Where the heavier nuclei go in LiH₃⁵⁺ as a piece of the body-centred cubic lattice

Sites 1–4 are fixed at (0,1,0), (1,0,1), (2,1,0) and (3,2,1), in units of 1.6/√3. Arrangement I has Li on 1; II has Li on 2; III has Li on 3; IV has Li on 4. The other sites hold protons. An electron in ℝ³ has H = −½Δ − Σ Zᵢ/rᵢ in atomic units, Zᵢ being the 4 charges and rᵢ its distances to them. How do I, II, III and IV rank by the ground energy E, and by E + U with the nuclear repulsion U?

Bounds are rounded outwards (lower ones down, upper ones up). Differences and the percentage come from the printed bounds.

First, each one's point group, its repulsion, and the upper bound from an atomic orbital exp(−Zᵢrᵢ) on the best site:
I (C₁): U = 5/1.6 + 3/√(10.24/3) + 1/√(20.48/3) + 3/√(28.16/3) is in [6.11071, 6.11072]. Site 1 feels the potential 1/1.6 + 1/1.85 + 1/3.06 ≈ 1.49, and gives E ≤ −5.99.
II (C₁): U = 7/1.6 + 1/√(10.24/3) + 3/√(20.48/3) + 1/√(28.16/3) is in [6.39085, 6.39086]. Site 2 feels the potential 2/1.6 + 1/2.61 ≈ 1.63, and gives E ≤ −6.13.
III (C₁): U = 7/1.6 + 3/√(10.24/3) + 1/√(20.48/3) + 1/√(28.16/3) is in [6.70792, 6.70793]. Site 3 feels the potential 2/1.6 + 1/1.85 ≈ 1.79, and gives E ≤ −6.29.
IV (C₁): U = 5/1.6 + 1/√(10.24/3) + 3/√(20.48/3) + 3/√(28.16/3) is in [5.79365, 5.79366]. Site 4 feels the potential 1/1.6 + 1/2.61 + 1/3.06 ≈ 1.33, and gives E ≤ −5.83.

By Lieb's monotonicity theorem, E can't fall if none of the 6 distances shrinks. No matching of equal nuclei does that for any two of I, II, III and IV.

Write E = −k²/2. Relative to −½Δ + k²/2, each k/rᵢ has the eigenvalue 1/n on the nth shell of Sturmians (hydrogen orbitals with exponent k) about its site. Raising these to 1/(N+1) past shell N can only strengthen the attraction, and dropping them only weaken it, so finite matrices enclose E (Birman–Schwinger). The table has these enclosures, and how many of the 6 pairs they order.
N | I | II | III | IV | by E | by E+U | time
2 | [−8.01, −4.61] | [−8.01, −4.66] | [−8.01, −4.69] | [−8.01, −4.58] | 0 | 0 | 30 ms
4 | [−6.63, −5.27] | [−6.68, −5.44] | [−6.72, −5.65] | [−6.58, −5.02] | 0 | 0 | 80 ms
6 | [−6.27, −5.63] | [−6.36, −5.83] | [−6.47, −6.06] | [−6.15, −5.41] | 0 | 0 | 0.2 s
9 | [−6.11, −5.86] | [−6.23, −6.03] | [−6.37, −6.20] | [−5.97, −5.67] | 3 | 3 | 2.5 s

N = 9 leaves open I/II, I/IV, II/III in E, and I/II, I/IV, II/III in E + U. The ground state is invariant under its point group, and the same shells give a floor ρ under the second invariant level. So an invariant Gaussian trial function with variance σ² has Temple's E ≥ ⟨H⟩ − σ²/(ρ − ⟨H⟩).
I: 452 functions (4.3 s) give E ≤ ⟨H⟩ ≤ −6.008365 and σ² ≤ 0.000493; with ρ = −3.41, E(I) ≥ −6.008365 − 0.000493/2.598365 ≥ −6.00856.
II: 452 functions (4.5 s) give E ≤ ⟨H⟩ ≤ −6.149010 and σ² ≤ 0.000519; with ρ = −3.39, E(II) ≥ −6.149010 − 0.000519/2.75901 ≥ −6.14920.
III: 452 functions (4.3 s) give E ≤ ⟨H⟩ ≤ −6.300648 and σ² ≤ 0.000499; with ρ = −3.34, E(III) ≥ −6.300648 − 0.000499/2.960648 ≥ −6.30082.
IV: 452 functions (4.3 s) give E ≤ ⟨H⟩ ≤ −5.846906 and σ² ≤ 0.000492; with ρ = −3.37, E(IV) ≥ −5.846906 − 0.000492/2.476906 ≥ −5.84711.

With the best bounds above, the differences in E are II − III in [0.15144, 0.15181], I − II in [0.14045, 0.14084] and IV − I in [0.16125, 0.16166]. So III < II < I < IV. The widest enclosure is 0.045% of the least difference between III and IV, 0.453538. The differences in E + U are I − IV in [0.15539, 0.15582], II − I in [0.13929, 0.13970] and III − II in [0.16525, 0.16564]. So IV < I < II < III.